Order of two Bloch levels at Γ in a simple cubic lattice with space group Pn3̄m

A particle in the infinite continuum has H = −∇² + V, with

V = C₁ + 2.5 C₂
C₁ = cos(x + y) − cos(x − y) + cyclic
C₂ = sin 2x sin 2y cos z + cyclic

Lengths are in units of a/2π and energies of (2πħ/a)²/2m, for a cube of side a. Reciprocal vectors G = (h, j, l) have integer entries, and |G|² = h² + j² + l².

At Bloch vector k = (0, 0, 0), sector A is even under (x, y, z) → (x, z, y) and (−x, y + π, z + π), and odd under (x + π, −y, z + π). Sector B is odd under (−x, y + π, z + π), (−y + π, −x + π, z) and (x + π, y + π, −z). Bound their lowest levels, E_A and E_B, and Δ = E_B − E_A. “+ cyclic” adds the two images, under x → y → z → x, of all the terms before it in its sum.

Bounds are rounded outwards (lower ones down, upper ones up), and each term in a sum's upper bound is rounded up. Percentages, and bounds on Δ for this V, come from the printed numbers.

Term by term V ≥ −(1×6 + 2.5×3) = −13.5, and subdividing the cell proves V ≥ v = −8.31.

Sector A has symmetrized waves of kinetic energy 1, 2, 3, …, of which seven are needed.

function | kinetic energy t | mean square
f₁ = cos x | 1 | 1/2
f₂ = cos x sin y sin z | 3 | 1/8
f₃ = sin 2x sin y + sin 2x sin z | 5 | 1/2
f₄ = sin x sin 2y cos z + sin x cos y sin 2z | 6 | 1/4
f₅ = sin 2y sin 2z | 8 | 1/4
f₆ = cos 2x sin 2y sin 2z | 12 | 1/8
f₇ = sin 3x sin 2y cos z + sin 3x cos y sin 2z | 14 | 1/4

C₁f₁ = −2 f₂ − f₃
C₂f₁ = (1/2) f₄ + (1/2) f₅ + (1/2) f₆ + (1/2) f₇
Vf₁ = −2 f₂ − f₃ + 1.25 f₄ + 1.25 f₅ + 1.25 f₆ + 1.25 f₇

So f₁ has energy θ = 1, and squared couplings (after normalization) w₂ = 2²/4 = 1, w₃ = 1² = 1, w₄ = 1.25²/2 = 0.78125, w₅ = 1.25²/2 = 0.78125, w₆ = 1.25²/4 = 0.390625 and w₇ = 1.25²/2 = 0.78125. Orthogonal to f₁, H ≥ t + v ≥ 2 − 8.31 = −6.31. By the Schur complement, any E below −6.31 with Σ w/(t + v − E) ≤ θ − E is a lower bound. At E = −6.32 the sum is 1/1.01 + 1/3.01 + 0.78125/4.01 + 0.78125/6.01 + 0.390625/10.01 + 0.78125/12.01 ≤ 0.991 + 0.333 + 0.195 + 0.130 + 0.040 + 0.066 = 1.755, and θ − E = 7.32, so E_A ≥ −6.32. Temple's inequality gives nothing from f₁, since −6.31, the bound on the sector's second level, doesn't exceed θ. V averages 0 in f₂, so f₁ + u f₂ has energy (1 − u + 0.75 u²)/(1 + 0.25 u²), and u = 0.83 gives E_A ≤ 0.59.

Sector B starts at t = 1, 5, 5, …, of which six are needed.

function | t | mean square
g₁ = sin x − sin y | 1 | 1
g₂ = cos 2x sin y − sin x cos 2y | 5 | 1/2
g₃ = cos 2x sin z − cos 2y sin z | 5 | 1/2
g₄ = sin 2x cos y cos z − cos x sin 2y cos z | 6 | 1/4
g₅ = cos 3x sin 2y cos z − sin 2x cos 3y cos z | 14 | 1/4
g₆ = cos 3x cos y sin 2z − cos x cos 3y sin 2z | 14 | 1/4

C₁g₁ = g₁ + g₂ + g₃
C₂g₁ = −(1/2) g₄ − (1/2) g₅ − (1/2) g₆
Vg₁ = g₁ + g₂ + g₃ − 1.25 g₄ − 1.25 g₅ − 1.25 g₆

Here θ = 1 + 1 = 2, and w₂ = 1²/2 = 0.5, w₃ = 1²/2 = 0.5, w₄ = 1.25²/4 = 0.390625, w₅ = 1.25²/4 = 0.390625 and w₆ = 1.25²/4 = 0.390625. E must stay below 5 − 8.31 = −3.31. At E = −3.51 the sum is 1/0.2 + 0.390625/1.2 + 0.78125/9.2 ≤ 5.000 + 0.326 + 0.085 = 5.411, and θ − E = 5.51, so E_B ≥ −3.51. Temple fails, as −3.31 ≤ θ. V averages 0.5 in g₂, so g₁ + u g₂ has energy (2 + u + 2.75 u²)/(1 + 0.5 u²), and u = −0.27 gives E_B ≤ 1.87.

So far −4.1 ≤ Δ ≤ 8.19, which leaves the order open. Now let P project on a sector's n functions of least kinetic energy, listed above or not. Ritz's upper bound ignores the rest. Schur's lower bound keeps the couplings to them, but lowers V to −8.31 among them. Aronszajn's lowers W = V + 8.31 ≥ 0 to WP(PWP)⁻¹PW, and also bounds the second level, which Temple's inequality needs.

sector | n | Ritz (upper) | Schur | Aronszajn | Temple | (upper − best lower)/splitting | time
A | 1 | 1.00 | −6.32 | −6.32 | no bound | 316% | 3 ms
A | 3 | 0.57 | −4.15 | −3.62 | no bound | 181% | 4 ms
A | 7 | −0.33 | −2.15 | −1.71 | −15.14 | 60% | 4 ms
A | 17 | −0.73 | −1.04 | −1.00 | −1.89 | 12% | 5 ms
A | 40 | −0.889 | −0.903 | −0.902 | −1.003 | 0.56% | 8 ms
A | 88 | −0.89914 | −0.89932 | −0.89931 | −0.90218 | 0.0073% | 21 ms
A | 195 | −0.89928797 | −0.89928831 | −0.89928831 | −0.89929854 | 1.5×10⁻⁵% | 73 ms
B | 1 | 2.00 | −3.51 | −3.40 | no bound | 233% | 3 ms
B | 4 | 1.62 | −2.45 | −2.36 | no bound | 172% | 3 ms
B | 11 | 1.53 | 1.25 | 1.27 | 0.90 | 11% | 4 ms
B | 25 | 1.4243 | 1.4178 | 1.4180 | 1.3747 | 0.27% | 5 ms
B | 56 | 1.41994 | 1.41965 | 1.41965 | 1.41589 | 0.013% | 11 ms
B | 127 | 1.41970314 | 1.41970258 | 1.41970259 | 1.41968761 | 2.4×10⁻⁵% | 31 ms

Hence 2.31899056 ≤ Δ ≤ 2.31899145, and A is lower. Among all the levels at this k (uncertified), E_A is shared by bands 3 to 5 and E_B is shared by bands 13 and 14.

First-order perturbation theory gives Δ = 1. Second order gives 1 − 1/2 − 1/4 − 0.78125/5 − 0.78125/7 − 0.390625/11 − 0.78125/13 ≈ −0.113 for A, which is provably too high, by about 34% of |Δ|. For B it gives 2 − 1/4 − 0.390625/5 − 0.78125/13 ≈ 1.612, which is provably too high, by about 8.3% of |Δ|.

With λV in place of V, the two unrounded second-order sums predict Δ ≈ λ + 0.7252 λ².

λ | predicted | certified Δ
−1 | −0.275 | [−0.477, −0.476]
0.25 | 0.295 | [0.305, 0.306]
0.5 | 0.681 | [0.781, 0.782]
1 | 1.73 | [2.31, 2.32]
2 | 4.90 | [5.16, 5.17]
4 | 15.6 | [8.91, 8.92]